An exciton in a square quantum well in a magnetic field

An electron and a hole with m_h/m_e = 3 lie between hard walls at z = 0 and 0.125. With p their relative momentum in the plane and r their distance, H = ½(p + A)² − 0.375∂²/∂z_e² − 0.125∂²/∂z_h² − 1/r, and A = 0.25(−y, x), in effective atomic units. In the continuum, enclose E, the lowest level with L_z = 0 that is even about the midplane, measured from 32π² + 0.25.

Bounds are rounded outwards (lower ones down, upper ones up), with the costs Δ rounded down, and θ and the lowest K up. Percentages come from the printed bounds, and the one after “at most” is rounded up.

With ρ the distance in the plane, 1/r ≤ 1/ρ, and dropping the diamagnetic term gives the two-dimensional level n = 1/2, E ≥ −2 − 0.25, the last term being B(L_z − 1)/2.

Subband n is sin(nπz/0.125). The next six pairs of electron and hole subbands of even parity, (1, 3), (2, 2), (1, 5), (2, 4), (3, 1) and (3, 3), cost 2, 3, 6, 6, 6 and 8 times 32π² more than the lowest, or at least Δ = 631, 947, 1894, 1894, 1894 and 2526. Hydrogen's ground state and the diamagnetic inequality give ⟨1/r⟩ ≤ √(2⟨K⟩) for the whole kinetic energy K. The ratio of that bound to K's excess over the threshold falls as K grows. So in the higher subbands it is greatest at their lowest K, about 948, where it's √1896/631 ≤ θ = 0.07. So 0.93Δ is left after the attraction. Let V(ρ) be the elements of 1/r from the lowest subband, with V₁ the diagonal one. Keeping that subband alone, the planar well of depth V₁ bounds E from above. Completing a square with each higher subband's remaining cost gives the deeper well W = V₁ + ΣV²/(0.93Δ), which bounds it from below. The table shows three of the V. Its W sums five, unrounded, and charges the rest of the variance to the sixth Δ.
ρ | 1/ρ | V₁ | V to (1, 3) | V to (2, 2) | V to (1, 5) | variance of 1/r | W | 0.98/ρ + 0.05 + 0.03125ρ²
0.005 | 200 | 64.1 | −13 | 26 | −0.28 | 2600 | 66.0 | 196
0.009 | 111 | 50.6 | −9.1 | 17 | −0.26 | 870 | 51.3 | 109
0.02 | 50.0 | 33.4 | −4.3 | 7.8 | −0.22 | 130 | 33.5 | 49.1
0.03 | 33.3 | 25.7 | −2.5 | 4.5 | −0.18 | 38 | 25.7 | 32.7
0.06 | 16.7 | 15.1 | −0.72 | 1.3 | −0.082 | 2.7 | 15.1 | 16.4
0.1 | 10.0 | 9.57 | −0.22 | 0.38 | −0.032 | 0.25 | 9.57 | 9.85
0.2 | 5.00 | 4.94 | −0.034 | 0.058 | −0.0059 | 0.0058 | 4.94 | 4.95
0.4 | 2.50 | 2.49 | −0.0045 | 0.0078 | −8.2e-4 | 1.0e-4 | 2.49 | 2.51
0.7 | 1.43 | 1.43 | −8.6e-4 | 0.0015 | −1.6e-4 | 3.7e-6 | 1.43 | 1.47
1 | 1.00 | 0.999 | −3.0e-4 | 5.1e-4 | −5.5e-5 | 4.4e-7 | 0.999 | 1.06
The last column is proved to exceed W, so E ≥ −0.25 − 0.05 − 0.98²/(2·0.5²) ≥ −2.23. The mean squared separation along z is (1/64)·(1/6 − 1/π²) ≈ 0.001021, so far out V₁ ≈ 1/ρ − 5.11e-4/ρ³.

Fine staircases put V₁'s level between −1.95446 and −1.95229, so E ≤ −1.95229. All the V² add up to the variance of 1/r in the lowest subband, so W's sum can stop after a few terms, with the remainder charged to the next Δ:
terms | next Δ | lower | gap/binding | seconds
0 | 631 | −1.95869 | 0.33% | 0.5
1 | 947 | −1.95739 | 0.26% | 0.5
2 | 1894 | −1.95649 | 0.22% | 0.5
3 | 1894 | −1.95649 | 0.22% | 0.5
5 | 2526 | −1.95631 | 0.21% | 0.6
So one subband misses at most 0.21% of the binding energy, which is taken at the upper bound. The staircases' own error is 54% of the last gap.

The one-subband state has ⟨ρ⟩ ≈ 0.553 and ⟨V₁⟩ ≈ 3.25, and ⟨V²⟩/Δ is 0.20/631 ≈ 3.2e-4 for (1, 3), 0.69/947 ≈ 7.3e-4 for (2, 2), 5.4e-4/1894 ≈ 2.9e-7 for (1, 5), 0.068/1894 ≈ 3.6e-5 for (2, 4) and 0.20/1894 ≈ 1.1e-4 for (3, 1) (uncertified).

Scaling the width, with each E measured from its own subband:
width | θ | lower | upper | gap/binding
0.0375 | 0.021 | −2.13305 | −2.13163 | 0.067%
0.075 | 0.042 | −2.04878 | −2.04638 | 0.12%
0.1 | 0.056 | −2.00023 | −1.99706 | 0.16%
0.125 | 0.07 | −1.95631 | −1.95229 | 0.21%
0.15 | 0.083 | −1.91621 | −1.91126 | 0.26%